Exactly solvable pieces for the spin-3/2 Heisenberg model on an eight-coordinated cubic net

Spins 3/2 sit on an infinite eight-coordinated cubic net. Its 3D cell has six sites (A1 to A6), and A2(0,−1,0) is A2 shifted by (0,−1,0) cells. Each cell's 24 bonds are equivalent, with J = 1: A1–A2, A1–A2(0,−1,0), A1–A3(0,0,−1), A1–A3(1,0,−1), A1–A4, A1–A4(−1,0,0), A1–A5, A1–A5(0,1,0), A2–A3, A2–A3(0,0,−1), A2–A4(−1,1,0), A2–A4(−1,1,1), A2–A6, A2–A6(0,1,0), A3–A5(−1,1,0), A3–A5(−1,1,1), A3–A6, A3–A6(−1,0,0), A4–A5, A4–A5(0,0,−1), A4–A6(0,0,−1), A4–A6(1,0,−1), A5–A6, A5–A6(0,−1,0).
H = Σ J Sᵢ·Sⱼ counts each bond once, with ħ = 1. Bound the ground-state energy per site, e.

Decimal bounds are rounded outwards (lower ones down, upper ones up). Gaps and percentages come from the printed numbers.

Let c be the mean of ⟨S·S⟩ over the bonds. There are 4 bonds per site, so e = 4c. An operator inequality on a small piece, averaged over its symmetry copies, constrains c in any state. Minimizing e under such constraints gives a lower bound. A piece's sites are numbered as listed, and a sum of spins shares its letter with its quantum number.

Single bonds allow −15/4 ≤ c ≤ 9/4, so e ≥ −15, with the optimum c = −15/4.

Stars.
(a) On the eight-arm star {A1, A2, A4, A5, A2(0,−1,0), A3(0,0,−1), A4(−1,0,0), A5(0,1,0), A3(1,0,−1)}, K = S₂+…+S₉ and T = S₁+K give S₁·K = (1/2)T(T+1) − (1/2)K(K+1) − 15/8, with minimum −39/2 at (K, T) = (12, 21/2) (next −18 at (11, 19/2), then −33/2 at (10, 17/2)). Its eight bonds give 8c ≥ −39/2, which the last optimum's −30 violates.
By (a), e = (1/2)(8c) ≥ −39/4, now at c = −39/16.

Simplices.
(b) On the triangle {A1, A2, A3(0,0,−1)}, T = S₁+S₂+S₃ gives S₁·S₂ + S₁·S₃ + S₂·S₃ = (1/2)T(T+1) − 45/8, with minimum −21/4 at T = 1/2 (next −15/4 at 3/2, then −5/4 at 5/2). Its three bonds give 3c ≥ −21/4, which the last optimum's −117/16 violates.
By (b), e = (4/3)(3c) ≥ −7, now at c = −7/4.

Complete multipartite pieces.
(c) On the complete bipartite graph of 2 + 4 sites {A1, A6, A2, A5, A2(0,−1,0), A5(0,1,0)}, K = S₁+S₂, L = S₃+S₄+S₅+S₆ and T = K+L give K·L = (1/2)T(T+1) − (1/2)L(L+1) − (1/2)K(K+1), with minimum −21 at (K, L, T) = (3, 6, 3) (next −18 at (3, 5, 2)). Its eight bonds give 8c ≥ −21, which the last optimum's −14 satisfies.
They gain nothing, as c = −7/4 still satisfies the one inequality kept for these pieces.

Pieces with weighted inner bonds.
(d) On the four-triangle windmill {A1, A2, A3(0,0,−1), A4, A5, A2(0,−1,0), A4(−1,0,0), A5(0,1,0), A3(1,0,−1)}, K = S₂+S₃, L = S₄+S₅, M = S₆+S₇, N = S₈+S₉, P = K+L+M+N and T = S₁+P give 4S₁·P + 3S₈·S₉ + 3S₆·S₇ + 3S₄·S₅ + 3S₂·S₃ = 2T(T+1) − 2P(P+1) + (3/2)N(N+1) + (3/2)M(M+1) + (3/2)L(L+1) + (3/2)K(K+1) − 105/2, with minimum −63 at (K, L, M, N, P, T) = (1, 1, 1, 1, 4, 5/2), (1, 1, 1, 2, 5, 7/2), (1, 1, 2, 2, 6, 9/2), (1, 2, 2, 2, 7, 11/2) and (2, 2, 2, 2, 8, 13/2) (next −60), up to swapping like groups of sites. Its twelve bonds, counted with their weights, give 44c ≥ −63, which the last optimum's −77 violates.
By (d), e = (1/11)(44c) ≥ −63/11, now at c = −63/44.

Trial states give upper bounds.
Point the spins in a plane, with A1 at 0°, A2 at 120°, A3 at 240°, A4 at 240°, A5 at 120°, A6 at 0° in every cell. Then c = (9/4)cos 120°, so e ≤ −9/2 = −4.5.
Put A3 and A4 down and A1, A2, A5 and A6 up in every cell. Then 16 of 24 bonds are antiparallel, so c = −3/4 and e ≤ −3.
On each antiparallel bond, with i up and j down, now apply exp(−2iθ SˣᵢSʸⱼ), and write s = sin θ, u = cos θ. These gates commute, and a partner of spin S shortens a site's mean spin by u^(2S). Summing 2S over a site's partners gives m = 12 (A1, A2, A5, A6) and 24 (A3, A4). With g = uᵐ⁻¹, a gated bond's ⟨S·S⟩ is multiplied by gᵢgⱼ + s(gᵢ + gⱼ), and any other's by u^(2S) for each partner that its ends don't share:
  c = (3/4)u¹⁸ − (3/2)u³⁴ − (3/2)su¹¹ − (3/2)su²³
At s = 0.08, c ≈ −0.86429998 and e ≤ −3.4571.

Each row keeps the pieces above it, except in the last column. Gaps run from the exact fractions above to the −9/2 of the coplanar state, relative to its magnitude.
pieces added | inequalities kept for these pieces (the strongest for each left side) | e ≥ | gap | e ≥ from these and single bonds
single bonds | 2 | −15.0000 | 233% | −15.0000
stars | 1 | −9.7500 | 117% | −9.7500
simplices | 1 | −7.0000 | 56% | −7.0000
complete multipartite pieces | 1 | −7.0000 | 56% | −10.5000
pieces with weighted inner bonds | 2 | −5.7273 | 27% | −5.7273
The last column also rests on:
  for complete multipartite pieces, e = (1/2)(8c) ≥ −21/2
Of the inequalities kept in all rows together, one isn't printed above, as no bound in the table needs it.

So −5.7273 ≤ e ≤ −4.5000.